Two bosons in a box with two barriers, in one dimension

Two bosons (ħ = m = 1) move in the continuum between hard walls at x = ±3, in the potential v(x) = 4χ[−1.25, −0.75] + 0.5χ[0.5, 1.5], where χ is 1 on its interval and 0 elsewhere. They have the Gaussian repulsion w(r) = 0.5 exp(−r²). E is the lowest level, and E′ the second level.

Bounds, including those on one-particle levels and Onsager's cost, are rounded outwards (lower ones down, upper ones up). Tabulated gaps come from the printed numbers.

The lowest one-particle levels are:
orbital | free wavenumber | energy to first order in v | certified at least
1 | (1/6)π | 0.137 + 0.621 | 0.493
2 | (1/3)π | 0.548 + 0.610 | 1.004
3 | (1/2)π | 1.234 + 0.064 | 1.291
4 | (2/3)π | 2.193 + 0.572 | 2.731
Dropping w gives E ≥ 2 × 0.493 = 0.986.

Onsager: w is positive definite, so the two particles with countercharges 0.8 and 0.8 at 0 and 1.5 have energy ≥ 0, self-terms included. In place of their repulsion, v gains 0.8w(|x|) + 0.8w(|x − 1.5|), at a cost of ½(2 + 0.8² + 0.8²)w(0) + 0.64w(1.5) ≤ 0.854. The new levels give E ≥ 2 × 0.878 − 0.854 = 0.902, worse than dropping w.

A preliminary trial state gives E ≤ 1.21. Bazley's inequality w ≥ P[P(w + c)⁻¹P]⁻¹P − c holds for any projection P and shift c > 0. If P keeps the orbital products with energy under the cutoff 1.21 + c, all others stay at or above 1.21, and a finite matrix gives the bound. For the orbitals (1,1) alone, ⟨w⟩ ≈ 0.242 would become 1/2.749 − 0.2 ≈ 0.164 at c = 0.2. The cutoff 1.41 keeps one state and gives 1.150. The final trial state's main configurations in the first eight orbitals have these uncertified weights.
orbitals | energy | in that matrix's lowest state | in the final trial state
(1,1) | 2 × 0.493 = 0.986 | 1.0000 | 0.9750
(1,2) | 0.493 + 1.004 = 1.497 | left out | 0.0096
(1,3) | 0.493 + 1.291 = 1.784 | left out | 0.0046
(2,2) | 2 × 1.004 = 2.008 | left out | 0.0034
(2,3) | 1.004 + 1.291 = 2.295 | left out | 0.0031
(3,3) | 2 × 1.291 = 2.582 | left out | 0.0031
(1,4) | 0.493 + 2.731 = 3.224 | left out | 0.0010
all others | – | under 0.0005 | 0.0002

Rayleigh–Ritz gives upper bounds, and gaps are relative to w's effect, 0.221.
c | cutoff | states | lower | upper | gap | time
0.2 | 1.41 | 1 | 1.150 | 1.230 | 36% | 30 ms
0.7 | 1.91 | 3 | 1.192 | 1.223 | 14% | 30 ms
3 | 4.21 | 9 | 1.2063 | 1.2082 | 0.86% | 40 ms
10 | 11.21 | 28 | 1.20691 | 1.20703 | 0.054% | 40 ms
30 | 31.21 | 83 | 1.206921 | 1.207018 | 0.044% | 50 ms
So 1.206921 ≤ E ≤ 1.207018. Even without w, the enclosures of the orbital energies would leave a gap of 7.6×10⁻⁵. The trial state has ⟨w⟩ ≈ 0.195 and largest natural occupations 1.979, 0.019, 0.002, under 0.001.

The same method encloses the other states.
state | bound without w | main orbitals and weight | lower | upper | minus E
second level | 1.497 | (1,2), 90% | 1.59110 | 1.59123 | [0.384082, 0.384309]
third level | 1.784 | (1,3), 80% | 2.04459 | 2.04472 | [0.837572, 0.837799]

Other repulsions give:
w | E | E′ − E
0.05 exp(−r²) | [1.01113, 1.01121] | [0.49994, 0.50020]
0.125 exp(−r²) | [1.04636, 1.04645] | [0.48190, 0.48216]
0.25 exp(−r²) | [1.10288, 1.10297] | [0.44960, 0.44985]
0.75 exp(−r²) | [1.29759, 1.29771] | [0.32688, 0.32712]